Delsarte–Yudin and Cohn–Woo three-point bounds for 6 axes on ℝP³ with the Riesz repulsion 1/r⁴

N = 6 undirected axes in ℝ⁴ act as classical particles. Two at an angle θ have the distance r = sin θ. (As unit quaternions they are orientations of a rigid body, and θ is half the rotation angle.) The energy E sums 1/r⁴ over all 15 pairs, and E₀ is its minimum.

Bounds are rounded outwards (lower ones down, upper ones up). The percentages that pairs and triples leave or close come from the printed bounds.

With t = cos²θ, a pair has f(t) = 1/(1 − t)². The zonal polynomials of ℝP³ are P₁ = (4t − 1)/3, P₂ = (16t² − 12t + 1)/5, P₃ = (64t³ − 80t² + 24t − 1)/7, P₄ = (256t⁴ − 448t³ + 240t² − 40t + 1)/9, … By the addition theorem, each structure factor S_k = 1 + (1/3) Σ_pairs P_k(t) is a sum of squares. For h = Σ c_k P_k,
E = 18 c₀ − 3 h(1) + Σ_pairs (f − h) + 3 Σ_(k≥1) c_k S_k,
so E₀ ≥ 18 c₀ − 3 h(1) if h ≤ f and c₁, c₂, … ≥ 0.

Where should h touch f? The uniform moments are ⟨t^j⟩ = 1/4, 1/8, … If S₁ to S_m vanished, a particle's 5 partners would have Σ t^j = 6⟨t^j⟩ − 1 = 1/2, −1/4, … up to j = m. Rule m, the Gauss or Radau quadrature for these sums, puts w partners at each root t of a polynomial. As f's derivatives are nonnegative, its Hermite interpolant there is an h ≤ f. Each has c_k ≥ 0, and proves E₀ ≥ 3 Σ w f. The last column is the rule's own 1 + Σ w P_(m+1)(t), which no real configuration can make negative. All entries are calculated from the unrounded t and w.
m | polynomial | t (w) | f(t) | lower bound | S_(m+1)
1 | 10t − 1 | 1/10 (5) | 1.235 | 18.518 | 0.96
At m = 2, the rule has a root outside (0, 1). Rule 1 has S₃ = 1.5, S₄ = 0.43, S₅ = 1.4, S₆ = 0.80, S₇ = 0.96, and nothing negative up to k = 12, so by duality those degrees add nothing.

The tangent at t = 0.1 is, to 4 decimals,
h = 1.2346 + 2.7435(t − 0.1)
= 0.9602 + 2.7435t
= 1.6461 + 2.0576 P₁.
Here f − h = (t − 0.1)² f⁽²⁾(ξ)/2 ≥ 0, h(1) = 3.7037 and E₀ ≥ 18.51.

Rule 1 needs equiangular axes with Σ_z (x·z)(z·y) = (3/2) x·y. Among the 4 triangles on a pair, positive minus negative products of cosines would number (−1/2)/√t = −1.5811, so 1.209 would be positive, which isn't an integer. About one particle, each of its partners would see others at azimuthal cosines 0.24 (×1.209), −0.462 (×2.791), so (from the unrounded values) their structure factors on S² would start 0, 0, 1.85, 0.58, 0.94, 1.93.

For three distinct particles x, y, z let u = x·y, v = x·z, p = y·z − uv and q = (1 − u²)(1 − v²). The zonal polynomials of the azimuths about x become Q₀ = 1, Q₁ = p, Q₂ = (3p² − q)/2, Q₃ = (5p³ − 3pq)/2, Q₄ = (35p⁴ − 30p²q + 3q²)/8, Q₅ = (63p⁵ − 70p³q + 15pq²)/8, … Averaged over triples, for i, j of the parity of k, M_k[i, j] = 4⟨u^i v^j Q_k⟩ + ⟨u^(i+j) (1 − u²)^k⟩ is positive semidefinite, by the same addition theorem, and the Gram determinant requires q ≥ p². A semidefinite program adds this up to total degree D, and interval arithmetic verifies its bound (D = 20 lost precision and is left out).
D | moments | nearest shells t (w) with w > 0.06, uncertified | lower bound | seconds
8 | 14 | 0.1 (5) | no gain | 0.1
12 | 33 | 0.1 (5) | no gain | 0.2
16 | 63 | 0.1 (5) | no gain | 0.6

The best of 1000 numerical descents has, numerically, the same distances around every particle. Its pairs lie at t = 0.084 (×12), 0.177 (×3), where f = 1.192, 1.476 (at the unrounded t). Its verified energy gives 18.518 ≤ E₀ ≤ 18.728. Pairs alone leave 1.1% of the upper bound. Triples close 0% of that at D = 8, 0% at D = 12 and 0% at D = 16, leaving 1.1%.